Casimir bounds for a Heisenberg magnet in a field on a trigonal bipyramid

Site i has spin sᵢ and spin vector Sᵢ (ħ = 1). Enclose the lowest eigenvalue E₀ of
  (a) H = S₁·S₂ + S₁·S₃ + S₁·S₄ + S₁·S₅ + S₂·S₃ + S₂·S₄ + S₂·S₅ + S₃·S₄ + S₃·S₅ − 2Σᵢ Sᵢᶻ, with all spins 1/2
  (b) H = 2S₁·S₂ + 2S₁·S₃ + S₁·S₄ + S₁·S₅ + 2S₂·S₃ + 2S₂·S₄ + 2S₂·S₅ + S₃·S₄ + S₃·S₅ − 8Σᵢ Sᵢᶻ, with all spins 1

Bounds are rounded outwards (lower ones down, upper ones up). Percentages come from the rounded numbers as printed.

(a) Giving each term its own lowest eigenvalue, E₀ ≥ −47/4. Larger blocks can do better, and the addition of angular momenta solves some of them.

If the spins of two groups of sites add up to p ≥ q, the scalar product of their spin vectors is at least −q(p + 1). Two groups of sites whose spins add up to p and q have, at total spin S, a scalar product of at least [S(S+1) − p(p+1) − q(q+1)]/2. When a block's field μ equals one of its allowed values of S, S(S+1)/2 − μS is least there. Allowing single bonds to take shares of the field, write H as the sum of the left sides in
  S₁·S₂ − (S₁ + S₂)ᶻ ≥ (2 − 2·(3/4))/2 − 1 = −3/4
  S₁·S₃ ≥ −(1/2)·(3/2) = −3/4
  S₁·S₄ ≥ −3/4
  S₁·S₅ − (S₁ + S₅)ᶻ ≥ −3/4
  S₂·S₃ ≥ −3/4
  S₂·S₄ − (S₂ + S₄)ᶻ ≥ −3/4
  S₂·S₅ ≥ −3/4
  S₃·S₄ − (S₃ + S₄)ᶻ ≥ −3/4
  S₃·S₅ − (S₃ + S₅)ᶻ ≥ −3/4
The shared terms add up: −1 − 1 = −2 for S₁ᶻ, S₂ᶻ, S₅ᶻ, S₄ᶻ, S₃ᶻ. So E₀ ≥ −27/4 = −6.75.

Allowing stars (a site with some of its neighbours), write H as the sum of the left sides in
  (1/3)[S₁·S₂ − (S₁ + S₂)ᶻ] ≥ (1/3)[(2 − 2·(3/4))/2 − 1] = −1/4
  (1/3)[S₁·S₃ − (S₁ + S₃)ᶻ] ≥ −1/4
  (2/3)[S₁·S₄ − (S₁ + S₄)ᶻ] ≥ (2/3)[(2 − 2·(3/4))/2 − 1] = −1/2
  (2/3)[S₁·S₅ − (S₁ + S₅)ᶻ] ≥ −1/2
  (1/3)[S₂·S₃ − (S₂ + S₃)ᶻ] ≥ −1/4
  (2/3)[S₂·S₄ − (S₂ + S₄)ᶻ] ≥ −1/2
  (2/3)[S₂·S₅ − (S₂ + S₅)ᶻ] ≥ −1/2
  (2/3)[S₃·S₄ − (S₃ + S₄)ᶻ] ≥ −1/2
  (2/3)[S₃·S₅ − (S₃ + S₅)ᶻ] ≥ −1/2
  (1/3)S₁·(S₂ + S₃ + S₄ + S₅) ≥ −(1/3)·(1/2)·3 = −1/2
  (1/3)S₂·(S₁ + S₃ + S₄ + S₅) ≥ −1/2
  (1/3)S₃·(S₁ + S₂ + S₄ + S₅) ≥ −1/2
Here 1/3 + 1/3 + 1/3 = 1 for S₁·S₂, S₁·S₃, S₂·S₃; −1/3 − 1/3 − 2/3 − 2/3 = −2 for S₁ᶻ, S₂ᶻ, S₃ᶻ; 2/3 + 1/3 = 1 for S₁·S₄, S₁·S₅, S₂·S₄, S₂·S₅, S₃·S₄, S₃·S₅; −2/3 − 2/3 − 2/3 = −2 for S₄ᶻ, S₅ᶻ. So E₀ ≥ −21/4 = −5.25.

Over all pairs of a group with total spin S, Σ Sᵢ·Sⱼ = [S(S+1) − Σ sᵢ(sᵢ+1)]/2. Allowing fully connected groups, write H as the sum of the left sides in
  (1/2)[S₁·S₄ − (S₁ + S₄)ᶻ] ≥ (1/2)[(2 − 2·(3/4))/2 − 1] = −3/8
  (1/2)[S₁·S₅ − (S₁ + S₅)ᶻ] ≥ −3/8
  (1/2)[S₂·S₄ − (S₂ + S₄)ᶻ] ≥ −3/8
  (1/2)[S₂·S₅ − (S₂ + S₅)ᶻ] ≥ −3/8
  (1/2)[S₃·S₄ − (S₃ + S₄)ᶻ] ≥ −3/8
  (1/2)[S₃·S₅ − (S₃ + S₅)ᶻ] ≥ −3/8
  (1/2)[S₁·S₂ + S₁·S₃ + S₁·S₄ + S₂·S₃ + S₂·S₄ + S₃·S₄ − (S₁ + S₂ + S₃ + S₄)ᶻ] ≥ (1/2)[(2 − 4·(3/4))/2 − 1] = −3/4
  (1/2)[S₁·S₂ + S₁·S₃ + S₁·S₅ + S₂·S₃ + S₂·S₅ + S₃·S₅ − (S₁ + S₂ + S₃ + S₅)ᶻ] ≥ −3/4
Here 1/2 + 1/2 = 1 for S₁·S₄, S₁·S₅, S₂·S₄, S₂·S₅, S₃·S₄, S₃·S₅, S₁·S₂, S₁·S₃, S₂·S₃; −1/2 − 1/2 − 1/2 − 1/2 = −2 for S₁ᶻ, S₄ᶻ, S₅ᶻ, S₂ᶻ, S₃ᶻ. So E₀ ≥ −15/4 = −3.75. Allowing bipartite blocks (two groups with every bond between them) gains nothing.

For an upper bound, take the state with
  the singlet S₂·S₃ = −3/4
  S₁ᶻ = S₄ᶻ = S₅ᶻ = 1/2
A bond between separate factors of the state gives ⟨Sᵢᶻ⟩⟨Sⱼᶻ⟩. This gives ⟨H⟩ = (1/2)·(1/2) + (1/2)·(1/2) − 3/4 − 2·(3/2) = −13/4 = −3.25.

Hence −3.75 ≤ E₀ ≤ −3.25, a gap of 15% of the trial energy's depth below the spectrum's mean (at 0). Numerically (uncertified) E₀ ≈ −3.2500, so the lower bound has all of the slack.

(b) Term by term, E₀ ≥ −68.

Allowing single bonds to take shares of the field, write H as the sum of the left sides in
  2(−S₄ᶻ) ≥ −2
  2(−S₅ᶻ) ≥ −2
  2[S₁·S₂ − (S₁ + S₂)ᶻ] ≥ 2[(2 − 2·2)/2 − 1] = −4
  2[S₁·S₃ − (S₁ + S₃)ᶻ] ≥ −4
  S₁·S₄ − 2(S₁ + S₄)ᶻ ≥ (6 − 2·2)/2 − 4 = −3
  S₁·S₅ − 2(S₁ + S₅)ᶻ ≥ −3
  2[S₂·S₃ − (S₂ + S₃)ᶻ] ≥ −4
  2[S₂·S₄ − (S₂ + S₄)ᶻ] ≥ −4
  2[S₂·S₅ − (S₂ + S₅)ᶻ] ≥ −4
  S₃·S₄ − 2(S₃ + S₄)ᶻ ≥ −3
  S₃·S₅ − 2(S₃ + S₅)ᶻ ≥ −3
Here −2 − 1·2 − 2 − 1·2 = −8 for S₄ᶻ, S₅ᶻ; −2 − 2 − 1·2 − 1·2 = −8 for S₁ᶻ, S₃ᶻ; −2 − 2 − 2 − 2 = −8 for S₂ᶻ. So E₀ ≥ −36.

Allowing stars, write H as the sum of the left sides in
  2[S₁·S₃ − (S₁ + S₃)ᶻ] ≥ −4
  S₁·(S₄ + S₅) − 2(S₁ + S₄ + S₅)ᶻ ≥ (6 − 2 − 6)/2 − 4 = −5
  2[S₂·(S₁ + S₅) − 2(S₁ + S₂ + S₅)ᶻ] ≥ 2[(6 − 2 − 6)/2 − 4] = −10
  2[S₂·(S₃ + S₄) − 2(S₂ + S₃ + S₄)ᶻ] ≥ −10
  S₃·(S₄ + S₅) − 2(S₃ + S₄ + S₅)ᶻ ≥ −5
Here −2 − 1·2 − 2·2 = −8 for S₁ᶻ; −2 − 2·2 − 1·2 = −8 for S₃ᶻ; −1·2 − 2·2 − 1·2 = −8 for S₄ᶻ, S₅ᶻ; −2·2 − 2·2 = −8 for S₂ᶻ. So E₀ ≥ −34.

Allowing fully connected groups, write H as the sum of the left sides in
  −S₄ᶻ ≥ −1
  −S₅ᶻ ≥ −1
  (2/3)[S₂·(S₁ + S₄ + S₅) − 3(S₁ + S₂ + S₄ + S₅)ᶻ] ≥ (2/3)[(12 − 2 − 12)/2 − 9] = −20/3
  (2/3)[S₂·(S₃ + S₄ + S₅) − 3(S₂ + S₃ + S₄ + S₅)ᶻ] ≥ −20/3
  (2/3)[S₁·S₂ + S₁·S₃ + S₁·S₄ + S₂·S₃ + S₂·S₄ + S₃·S₄ − 3(S₁ + S₂ + S₃ + S₄)ᶻ] ≥ (2/3)[(12 − 4·2)/2 − 9] = −14/3
  (2/3)[S₁·S₂ + S₁·S₃ + S₁·S₅ + S₂·S₃ + S₂·S₅ + S₃·S₅ − 3(S₁ + S₂ + S₃ + S₅)ᶻ] ≥ −14/3
  (1/3)[S₁·S₃ + S₁·S₄ + S₃·S₄ − 3(S₁ + S₃ + S₄)ᶻ] ≥ (1/3)[(12 − 3·2)/2 − 9] = −2
  (1/3)[S₁·S₃ + S₁·S₅ + S₃·S₅ − 3(S₁ + S₃ + S₅)ᶻ] ≥ −2
Here −1 − (2/3)·3 − (2/3)·3 − (2/3)·3 − (1/3)·3 = −8 for S₄ᶻ, S₅ᶻ; 2/3 + 2/3 + 2/3 = 2 for S₁·S₂, S₂·S₄, S₂·S₅, S₂·S₃; −(2/3)·3 − (2/3)·3 − (2/3)·3 − (2/3)·3 = −8 for S₂ᶻ; −(2/3)·3 − (2/3)·3 − (2/3)·3 − (1/3)·3 − (1/3)·3 = −8 for S₁ᶻ, S₃ᶻ; 2/3 + 2/3 + 1/3 + 1/3 = 2 for S₁·S₃; 2/3 + 1/3 = 1 for S₁·S₄, S₃·S₄, S₁·S₅, S₃·S₅. So E₀ ≥ −86/3 ≥ −28.6667. Allowing bipartite blocks gains nothing.

For an upper bound, take the state with
  S₁ + S₃ + S₄ + S₅ (spin 4) and S₂ coupled to spin 3 up, with scalar product −5 and ⟨S₁ᶻ⟩ = ⟨S₃ᶻ⟩ = ⟨S₄ᶻ⟩ = ⟨S₅ᶻ⟩ = 15/16, ⟨S₂ᶻ⟩ = −3/4
In a group of sites at its largest spin p, Sᵢ acts as sᵢ/p times the group's spin, and an inner bond gives sᵢsⱼ. The moments follow from a rule: if spins p and q are coupled to total spin S with Sᶻ = S, the first has the mean z component [S(S+1) + p(p+1) − q(q+1)]/(2S + 2). This gives ⟨H⟩ = 2·(−5/4) + 2 + 1 + 1 + 2·(−5/4) + 2·(−5/4) + 2·(−5/4) + 1 + 1 − 8·3 = −28.

Hence −28.6667 ≤ E₀ ≤ −28, a gap of 2.4% of the trial energy's depth below the spectrum's mean (at 0). Numerically E₀ ≈ −28.0000, so the lower bound has all of the slack.